How much frustration a ferromagnet on the triangle-decorated Union Jack lattice survives, J = (J₁, −1, −1, −1, −0.25)

Spins 1/2 sit on the infinite Union Jack lattice with an extra site joined to both ends of every bond. Its 2D cell has eight sites (A, B, C1, C2, D1 to D4), and A(1,0) is A shifted by (1,0) cells. Each cell's 18 bonds form five symmetry classes:
class 1, J₁ > 0: A–A(1,0), A–A(0,1) (original bonds, making a connected net)
class 2, J₂ = −1: A–C1, A–C1(−1,0), A–C2, A–C2(0,1) (making a connected net)
class 3, J₃ = −1: A–B, A–B(−1,0), A–B(0,1), A–B(−1,1) (original bonds, making a connected net)
class 4, J₄ = −1: A–D1, A–D2, A–D3, A–D4(−1,0) (making four-arm stars)
class 5, J₅ = −0.25: B–D1, B–D2(0,−1), B–D3(1,−1), B–D4 (making four-arm stars)
H = Σ J Sᵢ·Sⱼ counts each bond once, with ħ = 1. Bound J₁*, the largest J₁ at which the fully polarized state is a ground state.

Bounds are rounded outwards (lower ones down, upper ones up), and a tiny safety margin can shift even round values. Gaps come from the printed bounds.

Let p₁, p₂, p₃, p₄, p₅ average the singlet projector Π = 1/4 − S·S by class. A cell's energy exceeds the polarized state's by −2J₁p₁ + 4p₂ + 4p₃ + 4p₄ + p₅. Three spins obey aΠ₁₂ + bΠ₂₃ ≥ Π₁₃/(1/a + 1/b) for a, b > 0, like conductances in series. The path A–C1–A(1,0) spans a class-1 bond. Sharing each ferromagnetic coupling among that path's symmetry copies gives 1 to each of its two class-2 bonds. So J₁* ≥ 1/(2 × 1) = 1/2.

To test a magnon, tilt the spins by small angles proportional to u = 5, 0, 0, 0, 4, 4, 4, −4 on A, B, C1, C2, D1, D2, D3, D4, changing sign with each step along the first or second axis. A bond's Π is then proportional to (Δu)², and by class Σ(Δu)² is 2 × 10² = 200, 4 × 5² = 100, 4 × 5² = 100, 4 × 1² = 4 and 4 × 4² = 64. So J₁* ≤ (100 + 100 + 4 + 0.25 × 64)/200 = 11/10 = 1.1.

A search for compact bound states of two, three or four magnons found none that beats one magnon.

Spread the coefficients of −2J₁p₁ + 4p₂ + 4p₃ + 4p₄ + p₅ over a cluster to make an operator W, perhaps with added terms whose weights cancel over equivalent places. If W ≥ 0, then summing its symmetry copies shows that no state lies below the polarized one, so J₁* ≥ J₁. Here is one of 12 clusters tried with tuned weights, the best trade-off of bound and simplicity in its size range:
I, a class-3 bond with six of its 19 neighbours: A, B, A(1,0), A(0,−1), C1, C2, D4, D2(0,−1)
The table has the best J₁ at which a search by Newton's method certified each, to 0.001, with the number of free weights in brackets.
cluster | sites | equal weights | tuned weights | added pair terms | added four-site terms | gap relative to 1.100 | seconds
I | 8 | 0.981 | 1.099 (2) | none free | 1.099 (3) | 0.091% | 0.3

At J₁ = 1.09, number the sites of I from 1 to 8 and share out these weights evenly:
Π, class 1, total −2.18: −2.18 over 1–3, 1–4
Π, class 2, total 4: 2 over 1–5, 1–6; 2 over 3–5, 4–6
Π, class 3, total 4: 2.4 over 1–2; 1.6 over 2–3, 2–4
Π, class 4, total 4: 4 over 3–7, 4–8
Π, class 5, total 1: 1 over 2–7, 2–8
Interval Cholesky factorization proves W ≥ 0.011 outside the polarized multiplet, where it vanishes, so J₁* ≥ 1.09. The table's 1.099 comes from a separate certificate at that J₁, with the weights tuned to seven decimals.

The best lower bound is the table's entry for I with tuned weights, whose certificate isn't printed. So 1.099 ≤ J₁* ≤ 1.100. The two sides are only 0.001 apart.